A donor in a parabolic dot

The confinement has ω_x = 0.5, ω_y = 0.5 and ω_z = 1. In effective atomic units and without spin, H = ½p² + 0.125x² + 0.125y² + ½z² − 1/r. Enclose E, the lowest level with L_z = m = 0 and even parity under z → −z, in the 3D continuum.

Bounds, including intermediate ones, are rounded outwards (lower ones down, upper ones up). Gaps and percentages come from the printed numbers.

Expanded, H = H₀ − 1/r with H₀ = ½p² + 0.125ρ² + ½z², where ρ² = x² + y². Its transverse frequency is 0.5. Its spectrum in the sector starts at E₀ = 0.5 + 0.5·1 = 1.

Dropping the harmonic terms leaves the Coulomb level n = 1, so E ≥ −1/2. Giving 0.36p² to the attraction puts its level n = 1 at −0.5/0.72. Then H₀ − 0.36p² starts at 1·√0.28 ≥ 0.529. Together, E ≥ −0.166. From above, the trial function e^(−λr) with nℓ = 1s has ⟨H⟩ = 0.5λ² − λ + 0.75/λ², and λ = 1.5 gives E ≤ −0.041.

To prove E ≥ ε, show that H − ε has no negative eigenvalue. For a share t of the kinetic energy, write H − ε = [t(p² + λ²)/2 − 1/r] + W. The bracket is diagonal in the Sturmians, which are Coulomb functions with the common exponent λ and ⟨1/r⟩ = 1. Its entries are tλn − 1, with n = radial nodes + ℓ + 1, so only the first few are negative. If W ≥ 0, then W ≥ WP(PWP)⁻¹PW for any projector P (Aronszajn), and with P on a few Sturmians that leaves a finite matrix. For one function φ, with w = ⟨s, Wφ⟩ on each Sturmian s, the determinant changes sign, so that one negative eigenvalue is lifted, if ⟨φ, Wφ⟩ + Σw²/(tλn − 1) < 0. Sturmians left out of a table have w = 0.

Take t = 0.503, λ = 1.8 and ε = −0.11. Then H₀ − 0.2515p² starts at 1·√0.497 ≥ 0.70498. That is at least ε + tλ²/2 = 0.70486, so W ≥ 0. For the single Sturmian φ with nℓ = 1s,
  Wφ = [0.8946/r − 1.51 + 0.125ρ² + ½z²]φ.
The table has each operator's element between s and φ at λ = 1. By scaling, w is their sum with the weights −1.51/1.8 ≈ −0.83889, 0.125/1.8³ ≈ 0.021433 and 0.5/1.8³ ≈ 0.085734, plus 0.8946 for s = φ.
s (nℓ) | overlap | ρ² | z² | w | tλn − 1 | w²/(tλn − 1)
1s | 1 | 2 | 1 | 0.1843 | −0.0946 | −0.3591
2s | −√2/2 | −3√2 | −3√2/2 | 0.3204 | 0.8108 | 0.1266
3s | 0 | 2√3 | √3 | 0.2227 | 1.7162 | 0.02890
3d | 0 | −√6 | √6 | 0.1575 | 1.7162 | 0.01445
4s | 0 | −1 | −1/2 | −0.06430 | 2.6216 | 0.0016
4d | 0 | 1 | −1 | −0.06430 | 2.6216 | 0.0016
The last column and ⟨φ, Wφ⟩ = 0.1843 add up to −0.0017 < 0. That lifts the bracket's only negative entry, so E ≥ −0.11.

Now P takes all Sturmians with n ≤ N. The upper bound is Rayleigh–Ritz's in the same shells, with its own λ, and both are checked in interval arithmetic.
N | functions | λ | t | lower | upper | gap/binding | seconds, given λ
1 | 1 | 1.8 | 0.503 | −0.1099 | −0.041 | 0.062 | 0.01
2 | 2 | 2.4 | 0.323 | −0.1076 | −0.080 | 0.025 | 0.009
3 | 4 | 1.9 | 0.4637 | −0.10470 | −0.1004 | 0.0039 | 0.01
5 | 9 | 1.9 | 0.4635 | −0.10440 | −0.10402 | 3.4e-4 | 0.01
7 | 16 | 3 | 0.2195 | −0.1042909 | −0.104274 | 1.5e-5 | 0.02
10 | 30 | 4 | 0.1296 | −0.1042857 | −0.1042846 | 1.0e-6 | 0.02
The binding energy obeys 1.1042846 ≤ E₀ − E ≤ 1.1042857, and relative gaps use its lower end. The earlier lower bounds fall short of the best upper one by 36% (free atom), 5.6% (shared kinetic energy) and 0.52% (one-function projection). For a host like CdTe (mass 0.1, permittivity 10) the energy unit is 27.2 meV, so this level lies about 30.0 meV below E₀.

Perturbation theory from −1/2 adds 0.75 at first order, and −129/64 (ℓ = 0) and −0.46875 (ℓ = 2) at second order. Its total, −2.23, is below the best lower bound by 192% of the binding energy.

Keeping only the lowest angular momenta, at N = 7 and the same λ, with t searched afresh:
max ℓ | its weight in ψ at N = 10 (uncertified) | lower | upper
0 | 0.9924 | −0.1058 | −0.087
2 | 0.0075 | −0.104296 | −0.10392
4 | 9.4e-5 | −0.1042909 | −0.104268

The best Ritz function's moments (uncertified), with the first trial's in brackets, are ⟨1/r⟩ ≈ 1.37 (1.50), ⟨ρ²⟩ ≈ 0.951 (0.889) and ⟨z²⟩ ≈ 0.343 (0.444).

Varying a factor on the confining frequencies:
factor | E₀ | binding at least | at most
0.3 | 0.3 | 0.7433 | 0.7434
0.7 | 0.7 | 0.9690 | 0.9691
1 | 1 | 1.1042 | 1.1043
1.4 | 1.4 | 1.2591 | 1.2592

The sector's lowest level of H + gρ² is concave in g, and its slope is the mean ⟨ρ²⟩. So the chords between lower bounds at ±g and E ≤ −0.1042846 enclose that mean.
g | lower at g | lower at −g | mean ≥ | ≤
0.04 | −0.0675597 | −0.1439669 | 0.918 | 0.993
0.004 | −0.1004944 | −0.1081064 | 0.9475 | 0.9555
0.0004 | −0.1039053 | −0.1046666 | 0.9482 | 0.9550